Frustrating spins 1/2 and 1 on a butterfly with four outer sites

Sites 1, 2, 3, 4 have spin s = 1; sites 5, 6, 7, 8 have spin s = 1/2. H = Σ J Sᵢ·Sⱼ over 13 bonds:
J = 2 on 1–3, 1–4, 2–3, 2–4
J = 1 on 1–5, 1–6, 2–7, 2–8
J = x on 1–2, 3–5, 3–7, 4–6, 4–8
As x rises from 0, bound the first point x* at which the ground state's total spin changes.

Bounds are rounded outwards (lower ones down, upper ones up), and the intercepts and slopes of the states' lines are rounded up. Percentages come from the printed bounds.

Write H = A + xB. For x ≤ 0, Lieb–Mattis applies to the sublattices {1,2} and {3…8}, of spins 2×1 = 2 and 2×1 + 4×1/2 = 4, so S = 2. Let E be the lowest energy with S = 2, and F that of the other 6 sectors. Certified diagonalization (<0.1 s) gives, at x = 0:
S | multiplets | energy ≥ | slope ⟨B⟩ ≤
0 | 30 | −12.206 | 0.890
1 | 72 | −12.679 | 1.691
2 | 76 | −13.288 | 2.641
3 | 52 | −10.089 | 2.433
4 | 24 | −5.274 | 2.475
5 | 7 | 1.394 | 2.694
The one sector left out has energy ≥ 9.999.

Split B into solvable pieces, with S(…) summing spins:
  S₃·S(5,7) ≥ −1×(1 + 1) = −2; likewise S₄·S(6,8)
  S₁·S₂ ≥ −1×(1 + 1) = −2
So B ≥ −2×2 − 2 = −6. By Weyl, F ≥ −12.679 − 6x while E's state at x = 0 gives E ≤ −13.287 + 2.641x, so x* ≥ 0.608/8.641 ≥ 0.0703.

E and F are concave, so they lie above their chords and below their states' lines ⟨A⟩ + x⟨B⟩. The spin holds while one of E's lines is under F's chords, and has changed once one of F's lines is under E's chords. A coarse scan first finds the spin changed at x = 1, so start there.
x = 1: E ≥ −11.131 with line −12.082 + 0.953x, and F ≥ −11.523 (S = 0) with line −11.873 + 0.352x.
  −13.287 + 2.641x minus F's chord is −0.608 at 0 and 0.877 at 1, so x* ≥ 1×0.608/1.485 ≥ 0.40.
  −11.873 + 0.352x minus E's chord is 1.415 at 0 and −0.39 at 1, so x* ≤ 1×1.415/1.805 ≤ 0.79.
x = 0.5: E ≥ −12.033 with line −13.191 + 2.319x, and F ≥ −11.893 (S = 1) with line −12.594 + 1.403x.
  [0, 0.5] is safe: at worst, at 0.5, −12.031 < −11.893.
  −13.191 + 2.319x minus F's chord is −0.1385 at 0.5 and 0.651 at 1, so x* ≥ 0.5 + 0.5×0.1385/0.7895 ≥ 0.58.
  −11.873 + 0.352x minus E's chord is 0.336 at 0.5 and −0.39 at 1, so x* ≤ 0.5 + 0.5×0.336/0.726 ≤ 0.74.
x = 0.7: E ≥ −11.597 with line −13.001 + 2.008x, and F ≥ −11.668 (S = 0) with line −12.086 + 0.599x.
  −13.001 + 2.008x minus F's chord is −0.104 at 0.5 and 0.0726 at 0.7, so x* ≥ 0.5 + 0.2×0.104/0.1766 ≥ 0.617.
  −12.086 + 0.599x minus E's chord is 0.2465 at 0.5 and −0.0697 at 0.7, so x* ≤ 0.5 + 0.2×0.2465/0.3162 ≤ 0.656.
x = 0.64: E ≥ −11.721 with line −13.078 + 2.123x, and F ≥ −11.707 (S = 1) with line −12.503 + 1.245x.
  [0.5, 0.64] is safe: at worst, at 0.64, −11.719 < −11.707.
  −13.078 + 2.123x minus F's chord is −0.01228 at 0.64 and 0.0761 at 0.7, so x* ≥ 0.64 + 0.06×0.01228/0.08838 ≥ 0.6483.
  −12.086 + 0.599x minus E's chord is 0.01836 at 0.64 and −0.0697 at 0.7, so x* ≤ 0.64 + 0.06×0.01836/0.08806 ≤ 0.6526.
x = 0.655: E ≥ −11.6892 with line −13.0616 + 2.0955x, and F ≥ −11.6953 (S = 0) with line −12.1065 + 0.628x.
  −13.0616 + 2.0955x minus F's chord is −0.01348 at 0.64 and 0.0062525 at 0.655, so x* ≥ 0.64 + 0.015×0.01348/0.0197325 ≥ 0.6502.
  −12.1065 + 0.628x minus E's chord is 0.01642 at 0.64 and −0.00596 at 0.655, so x* ≤ 0.64 + 0.015×0.01642/0.02238 ≤ 0.6511.

So 0.6502 ≤ x* ≤ 0.6511. The width is 0.14% of the lower end, and Weyl's bound reached 11% of that end. To first order in x, S = 0 would cross at (−12.206 + 13.288)/(2.641 − 0.89) ≈ 0.618. Classical spins start to cant near 0.719. Further diagonalization finds a ground state with S = 0 at x = 0.653 and 1; S = 1 at x = 1.5 and 2; S = 0 at x = 3, 5 and 10.